Weighted clusters for the spin-1/2 ring-exchange model on a five-coordinated tetragonal net, J = (1, 1, 1), K = 0.1

Spins 1/2 sit on an infinite five-coordinated tetragonal net. Its 3D cell has four sites (A1 to A4), and A4(0,1,1) is A4 shifted by (0,1,1) cells. Each cell's ten bonds form three symmetry classes:
class 1, J₁ = 1: A1–A4, A1–A4(0,1,1), A2–A3(0,1,0), A2–A3(0,0,1) (making chains)
class 2, J₂ = 1: A1–A2, A1–A3(1,0,1), A2–A4(−1,1,0), A3–A4 (making chains)
class 3, J₃ = 1: A1–A4(0,0,1), A2–A3 (making dimers)
H = Σ J Sᵢ·Sⱼ + K Σ R counts each bond once, with K = 0.1 and ħ = 1. Each cell has a term R on the rings A1–A2–A3–A4, A1–A2–A3(0,0,1)–A4(0,0,1), A1–A3(1,0,1)–A2(1,−1,1)–A4(0,0,1) and A1–A3(1,0,1)–A2(1,0,1)–A4(0,1,1). It is the cyclic permutation of the four spins plus its inverse. Bound the ground-state energy per site, e.

Bounds are rounded outwards (lower ones down, upper ones up). Unless stated otherwise, gaps and percentages come from the printed numbers.

Let c₁, c₂, c₃ be the means of ⟨S·S⟩ over each class and r that of ⟨R⟩ over the rings. Then e = c₁ + c₂ + 0.5 c₃ + 0.1 r. One bond has S·S = −3/4, 1/4 at total spin 0, 1, with levels −0.75, 0.25. R lies between −2 and 2. Term by term, e ≥ −(5/2) × 0.75 − 0.2 = −2.0750.

Any state bounds e from above. These repeat a unit along the given cell vectors, perhaps with commuting or disjoint gates on top, so that interval arithmetic can evaluate them on the infinite lattice.
optimized unit | repeated by | e ≤
eight unentangled spins | (2,−1,1) (0,1,0) (0,0,1) | −0.625 + 10⁻⁶
one 16-site cluster | (2,0,1) (0,1,1) (0,1,−1) | −0.7109
one 16-site cluster joined by four 4-site gates | (2,0,1) (0,1,1) (0,1,−1) | −0.7500

For Anderson's cluster bound, spread one cell's total couplings, 4 for c₁, 4 for c₂, 2 for c₃ and 0.4 for r, over the matching terms in a cluster, to make an operator W. Averaged over its symmetry copies, ⟨W⟩ = 4e in the ground state, so e ≥ λ/4 for its lowest eigenvalue λ. The weights can be tuned, and other terms added with weights that cancel over equivalent places, since neither changes that average. These are six of 48 clusters tried with tuned weights, each the best trade-off of bound and simplicity in its size range, except II, picked as a weaker contrast:
I, a square with two of its twelve neighbours: A1, A2, A3, A4, A1(0,−1,−1), A4(0,1,1)
II, a class-3 bond with four of its eight neighbours: A1, A4(0,0,1), A2, A3(0,0,1), A3(1,0,1), A2(1,−1,1)
III, A1 with its five neighbours and two further sites: A1, A4(0,0,1), A2, A3(1,0,1), A4, A4(0,1,1), A3, A2(1,0,1)
IV, a class-3 bond with its eight neighbours and one further site: A1, A4(0,0,1), A3(0,0,1), A2, A3(1,0,1), A2(1,−1,1), A1(0,−1,0), A1(0,0,1), A4, A4(0,1,1), A2(0,0,1)
V, a class-3 bond with its eight neighbours and three further sites: A1, A4(0,0,1), A3(0,0,1), A2, A3(1,0,1), A2(1,−1,1), A1(0,−1,0), A1(0,0,1), A4, A4(0,1,1), A2(0,0,1), A2(1,0,1), A3
VI, a class-3 bond with its eight neighbours and four further sites: A1, A4(0,0,1), A2, A3(0,0,1), A3(1,0,1), A2(1,−1,1), A4, A1(0,−1,0), A1(0,0,1), A4(0,1,1), A3, A2(0,0,1), A2(1,0,1), A3(1,−1,1)

The table has certified lower bounds on e, with the number of free weights in brackets. The gap is from a row's best bound to the best trial state's energy, relative to 0.7750, that state's depth below the infinite-temperature energy 0.025.
cluster | sites | bonds by class | equal weights | tuned weights | added pair terms | added four-site terms | gap | seconds
I | 6 | 3+2+1 | −1.0886 | −0.9830 (1) | none free | none free | 30% | 0.1
II | 6 | 2+4+1 | −1.0874 | none free | none free | none free | 44% | <0.1
III | 8 | 2+4+3 | −0.9175 | −0.8713 (2) | −0.8685 (4) | none free | 15% | 0.2
IV | 11 | 6+5+2 | −0.9238 | −0.8611 (12) | −0.8517 (39) | not run | 13% | 2
V | 13 | 6+7+4 | −0.9459 | −0.8509 (18) | −0.8397 (61) | not run | 12% | 16
VI | 14 | 6+8+5 | −0.9493 | −0.8493 (4) | −0.8390 (8) | not run | 11% | 1
On VI, tuned weights close 50% of the gap from −0.9493 and added pair terms 5.2%.

Number the sites of VI from 1 to 14. Each row's terms share its weight evenly.
for | terms | equal weight | mean in a ground state of that W | tuned weight
c₁ | 1–7, 1–10, 2–8, 2–9 | 8/3 | −0.396 | 3.63
c₁ | 3–4, 5–6 | 4/3 | −0.570 | 0.37
c₂ | 1–3, 1–5, 2–4, 2–6 | 2 | −0.229 | 3.55
c₂ | 7–11, 8–14, 9–12, 10–13 | 2 | −0.516 | 0.45
c₃ | 1–2 | 0.4 | −0.212 | 1.54
c₃ | 3–11, 4–12, 5–13, 6–14 | 1.6 | −0.289 | 0.46
r | 1–3–4–2, 1–5–6–2 | 2/15 | −0.034 | 0.15
r | 1–3–11–7, 1–5–13–10, 8–14–6–2, 9–12–4–2 | 4/15 | 0.229 | 0.25
Equal weights let c₂ be −0.516 on 7–11 but −0.229 on the equivalent 1–3. Tuning gives these two terms the weights 0.11 and 0.89, and both means become −0.331 in a mixture of the tuned W's lowest states. For total Sᶻ = 0, 1, 2, 3, 4, W's lowest levels are −3.3970, −3.3747, −3.3134, −3.1867, −2.9690, and no other sector goes below the least of them. With these rounded weights, interval Cholesky factorization proves W ≥ −3.3970, so e ≥ −0.8493.

That optimum still tells apart operators that the lattice makes equivalent. Added terms equalize the sets (a) and (b) in turn, each the best of up to four tried, using three of the four further free weights.
set | added terms | mean just before its turn | weight
(a) | S·S on 1–4, 1–6, 2–3, 2–5 | 0.232 | −0.49
(a) | S·S on 1–11, 1–13, 2–12, 2–14 | 0.217 | −1.62
(a) | S·S on 3–7, 4–9, 5–10, 6–8 | 0.246 | 2.11
(b) | S·S on 1–8, 1–9, 2–7, 2–10 | 0.211 | −0.61
(b) | S·S on 3–12, 4–11, 5–14, 6–13 | 0.237 | 0.61
The eight earlier weights are now 3.79, 0.21, 3.68, 0.32, 1.64, 0.36, 0.15, 0.25. With this rounding, W ≥ −3.3573, so e ≥ −0.8394, a gain of 0.0099. With unrounded weights, the two steps bring 80% and 20% of the gain. The table's −0.8390 comes from a separate certificate, with all eight free weights tuned to seven decimals.

The best lower bound is the table's entry for VI with added pair terms, whose certificate isn't printed. So −0.8390 ≤ e ≤ −0.7500, which is 0.1250 to 0.2140 below the unentangled state's −0.625. Diagonalizing 20 sites with periods (1,1,0) (1,0,2) (1,−1,−1) gives an uncertified −0.6128, which the upper bound rules out for the infinite lattice.
uncertified mean | optimum of cluster VI | best trial state | difference × coefficient in e
c₁ | −0.3577 | −0.2967 | 0.0610
c₂ | −0.3293 | −0.3110 | 0.0183
c₃ | −0.3104 | −0.2967 | 0.0069
r | 0.0329 | 0.0607 | 0.0028
The last column adds up to 0.0890, which is cluster VI's gap.

Retuning cluster V, without added terms, at other values of K gives these bounds, beside its uncertified means:
K | e ≥ | c₁ | c₂ | c₃ | r
−0.5 | −1.1532 | −0.27 | −0.33 | −0.28 | 0.84
−0.3 | −1.0047 | −0.30 | −0.35 | −0.32 | 0.64
−0.1 | −0.8984 | −0.33 | −0.35 | −0.34 | 0.41
0.3 | −0.9182 | −0.34 | −0.27 | −0.21 | −0.69
0.5 | −1.1009 | −0.25 | −0.23 | −0.18 | −1.07
0.9 | −1.5843 | −0.15 | −0.18 | −0.19 | −1.28
Used as a trial state at another K, the original ground state has energy e + (r)(K − 0.1), which can't be below that row's bound. Since e ≤ −0.7500, K = 0.3 gives r ≥ (−0.9182 + 0.7500)/0.2 ≥ −0.841 and K = −0.3 gives r ≤ (−1.0047 + 0.7500)/(−0.4) ≤ 0.637.